The anatomy of a DQG certificate for ICl at 2.8 Å, (10e, 11o)

The bond is stretched from 2.36 to 2.8 Å. H is the Coulomb Hamiltonian of 10 electrons in the 11 natural orbitals of a ¹A₁ CASSCF/def2-SVP (core potential on I) solution, with 16 inner orbitals (9 a₁, 1 a₂, 3 b₁, 3 b₂) kept full. This finite model is defined by its integrals in double precision, and its lower bounds say nothing about the continuum.

Orbitals (C2v labels; main atomic weights; outer means beyond the valence shells):
1 (b₁), 2 (b₂): I 5pπ
3 (b₁), 4 (b₂): Cl 3pπ
5 (a₁): σ; Cl 3p 58%, I 5p 40%
6 (a₁): σ*; I 5p 57%, Cl 3p 41%
7 (a₁), 8 (a₂): outer Cl dδ
9 (b₁), 10 (b₂): outer Cl dπ
11 (a₁): outer Cl dσ

The determinant Φ with occupations |22222000000⟩ lies at −755.9548 hartree. E is H's lowest singlet eigenvalue, in millihartree (mEh) from there, and −E will be called the correlation energy. Which spin and symmetry blocks of the D, Q and G conditions carry the lower bound, and which squares hold its slack?

Energy bounds are rounded outwards (lower ones down, upper ones up). The gaps and percentages that follow come from the printed numbers, except the channels' shares in Φ and Ψ, which are rounded to add up to 100%.

⟨H⟩ is linear in the one- and two-electron density matrices (the moments), so its minimum under conditions that every state obeys is a lower bound, here certified in interval arithmetic. The minimizing moments are called the optimum. With annihilators a, occupations n = a†a and their total N, ⟨B†B⟩ ≥ 0 for any linear combination B of monomials aa (D), a†a† (Q) or a†a (G). The moments are spin-invariant, and obey the sum rules ⟨X(N − 10)⟩ = ⟨XS_z⟩ = 0 for X = 1 or a†a. So the 10 electrons form 15 singlet and 30 triplet pairs, and the 12 holes 21 and 45. The singlet operators are P(p,q) = (a_p↑a_q↓ + a_q↑a_p↓)/√2, P(p,p) = a_p↑a_p↓ and C(p,q) = (a†_p↑a_q↑ + a†_p↓a_q↓)/√2, and the triplets are represented by R(p,q) = a_p↑a_q↑ and M(p,q) = a†_p↑a_q↓. Each condition thus splits into a singlet and a triplet channel, which are matrices with a row for each operator.

Full CI (15,436 ¹A₁ functions) gives a state Ψ with the leading weights |22222000000⟩ 0.890, |22220200000⟩ 0.079, |22112011000⟩ 0.0033, |22112000110⟩ 0.0018, |22121000101⟩ 0.0015, |22211000011⟩ 0.0015 and occupations 1.997, 1.997, 1.977, 1.977, 1.828, 0.171, 0.013, 0.013, 0.010, 0.010, 0.008. Ψ proves E ≤ −112.59 and is numerically exact, so a lower bound's gap to that is its own slack. DQG gives E ≥ −125.53 in 0.8 s, a gap of 12.94 mEh, or 11% of the correlation energy.

The multipliers found write H − L = Σ w B†B, with L the bound and w ≥ 0 in mEh, up to the sum rules and the spin average. So in Φ the squares add up to −L = 125.53 mEh. These are the largest, with the leading terms of each normalized B (all such details are uncertified).
block | terms of B that annihilate Φ | its other terms | w | ⟨B†B⟩ in Φ | product
G singlet A₁ | 0.55 C(3,9) − 0.55 C(4,10) + 0.39 C(5,11) + … | −0.12 C(3,3) − 0.12 C(4,4) + 0.11 C(1,1) + 0.11 C(2,2) + 0.09 C(6,5) + … | 1290 | 0.021 | 27.1
G singlet B₁ | 0.60 C(3,7) − 0.60 C(4,8) + 0.38 C(5,9) + … | 0.08 C(7,3) − 0.08 C(8,4) + 0.06 C(9,5) − 0.04 C(11,3) − 0.01 C(6,3) + … | 1202 | 0.017 | 20.4
G singlet B₂ | 0.60 C(3,8) + 0.60 C(4,7) + 0.38 C(5,10) + … | 0.08 C(7,4) + 0.08 C(8,3) + 0.06 C(10,5) + 0.04 C(11,4) + 0.01 C(6,4) + … | 1202 | 0.017 | 20.4
G singlet A₁ | 0.47 C(5,6) − 0.30 C(5,11) − 0.28 C(7,7) + … | −0.24 C(3,3) − 0.24 C(4,4) + 0.21 C(1,1) + 0.21 C(2,2) + 0.14 C(6,5) + … | 857 | 0.022 | 18.9
That is 69% of the sum.

In Ψ they add up to the gap, and the bound would be exact if every B annihilated Ψ. These are the largest there.
block | terms of B that annihilate Φ | its other terms | w | ⟨B†B⟩ in Ψ | product
G singlet A₁ | 0.47 C(5,6) − 0.30 C(5,11) − 0.28 C(7,7) + … | −0.24 C(3,3) − 0.24 C(4,4) + 0.21 C(1,1) + 0.21 C(2,2) + 0.14 C(6,5) + … | 857 | 0.00098 | 0.840
G singlet A₁ | 0.55 C(3,9) − 0.55 C(4,10) + 0.39 C(5,11) + … | −0.12 C(3,3) − 0.12 C(4,4) + 0.11 C(1,1) + 0.11 C(2,2) + 0.09 C(6,5) + … | 1290 | 0.00053 | 0.684
D triplet B₁ | 0.71 R(3,7) + 0.71 R(4,8) + … | none above 0.01 | 1269 | 0.00041 | 0.520
D triplet B₂ | 0.71 R(3,8) − 0.71 R(4,7) + … | none above 0.01 | 1269 | 0.00041 | 0.520
That is 20% of the sum.

Each channel's share of those two sums, over all its squares before rounding, and the bound without it:
channel | rows | in Φ | in Ψ | E ≥ without it | factor on the gap
D singlet | 66 | 11% | 19% | −142.2 | ×2.29
D triplet | 55 | 1% | 23% | −146.4 | ×2.61
Q singlet | 66 | 12% | 9% | −143.2 | ×2.37
Q triplet | 55 | < 1% | 3% | −127.23 | ×1.13
G singlet | 121 | 69% | 33% | −482 | ×28.5
G triplet | 121 | 7% | 13% | −130.18 | ×1.36

Without the G singlet, the optimum violates G, for example on orbitals 7, 8 [outer Cl dδ]. Take B₁ = a†₇↑a₈↑ and B₂ = a†₇↓a₈↓.
rounded mean of | Ψ | optimum
B₁†B₁ = (1−n₇↑)n₈↑ = n₈↑ − n₇↑n₈↑ | 0.005 | −0.012
B₂†B₂ = (1−n₇↓)n₈↓ = n₈↓ − n₇↓n₈↓ | 0.005 | −0.012
B₁†B₂ = a†₈↑a₇↑a†₇↓a₈↓ = −a†₇↓a†₈↑a₈↓a₇↑ | −0.001 | −0.037
The last column's −0.012 for B₁ is already impossible, and the cross term makes it worse. For B = B₁ + B₂, ⟨B†B⟩ = −0.012 − 0.012 − 2×0.037 = −0.098, against 0.008 in Ψ.

Without the D triplet, the optimum violates D, for example on orbitals 3, 4 [Cl 3pπ] and 7, 8 [outer Cl dδ]. Take B₁ = a₇↑a₃↑ and B₂ = a₈↑a₄↑.
rounded mean of | Ψ | optimum
B₁†B₁ = n₃↑n₇↑ | 0.003 | −0.001
B₂†B₂ = n₄↑n₈↑ | 0.003 | −0.001
B₁†B₂ = a†₃↑a†₇↑a₈↑a₄↑ | −0.002 | −0.004
The last column's −0.001 for B₁ is already impossible, and the cross term makes it worse. For B = B₁ + B₂, ⟨B†B⟩ = −0.001 − 0.001 − 2×0.004 = −0.010, against 0.002 in Ψ.

Without the Q singlet, the optimum violates Q, for example on orbitals 5 [σ] and 6 [σ*]. Take B₁ = a†₆↑a†₆↓ and B₂ = a†₅↑a†₅↓.
rounded mean of | Ψ | optimum
B₁†B₁ = (1−n₆↑)(1−n₆↓) = 1 − n₆↑ − n₆↓ + n₆↑n₆↓ | 0.914 | 0.764
B₂†B₂ = (1−n₅↑)(1−n₅↓) = 1 − n₅↑ − n₅↓ + n₅↑n₅↓ | 0.082 | −0.004
B₁†B₂ = a₆↓a₆↑a†₅↑a†₅↓ = a†₅↑a†₅↓a₆↓a₆↑ | −0.270 | −0.256
The last column's −0.004 for B₂ is already impossible, and the cross term makes it worse. For B = B₁ + 2B₂, ⟨B†B⟩ = 0.764 − 4×0.004 − 4×0.256 = −0.276, against 0.162 in Ψ.

Without the D singlet, the optimum violates D, for example on orbitals 5 [σ], 6 [σ*] and 11 [outer Cl dσ]. Take B₁ = a₅↓a₅↑, B₂ = a₆↓a₆↑ and B₃ = a₁₁↓a₁₁↑.
rounded mean of | Ψ | optimum
B₁†B₁ = n₅↑n₅↓ | 0.910 | 0.902
B₂†B₂ = n₆↑n₆↓ | 0.084 | 0.099
B₃†B₃ = n₁₁↑n₁₁↓ | 0.001 | 0.001
B₁†B₂ = a†₅↑a†₅↓a₆↓a₆↑ | −0.270 | −0.266
B₁†B₃ = a†₅↑a†₅↓a₁₁↓a₁₁↑ | −0.018 | −0.059
B₂†B₃ = a†₆↑a†₆↓a₁₁↓a₁₁↑ | 0.006 | −0.017
For B = B₁ + 2B₂ + 3B₃, the last column gives ⟨B†B⟩ = 0.902 + 4×0.099 + 9×0.001 − 4×0.266 − 6×0.059 − 12×0.017 = −0.315, against 0.139 in Ψ.

Without the G triplet, the optimum violates G, for example on orbital 6 [σ*]. For B = a†₆↑a₆↓, B†B = (1−n₆↑)n₆↓ = n₆↓ − n₆↑n₆↓ has the mean 0.001 in Ψ, but −0.009 in that optimum.

Dropping a single symmetry block of G gives these lower bounds, and factors on the gap.
symmetry | rows | singlet | triplet
A₁ | 35 | −253.4 (×10.9) | −127.49 (×1.15)
A₂ | 26 | −128.79 (×1.25) | −125.53 (×1.00)
B₁ | 30 | −210.9 (×7.60) | −126.86 (×1.10)
B₂ | 30 | −210.9 (×7.60) | −126.86 (×1.10)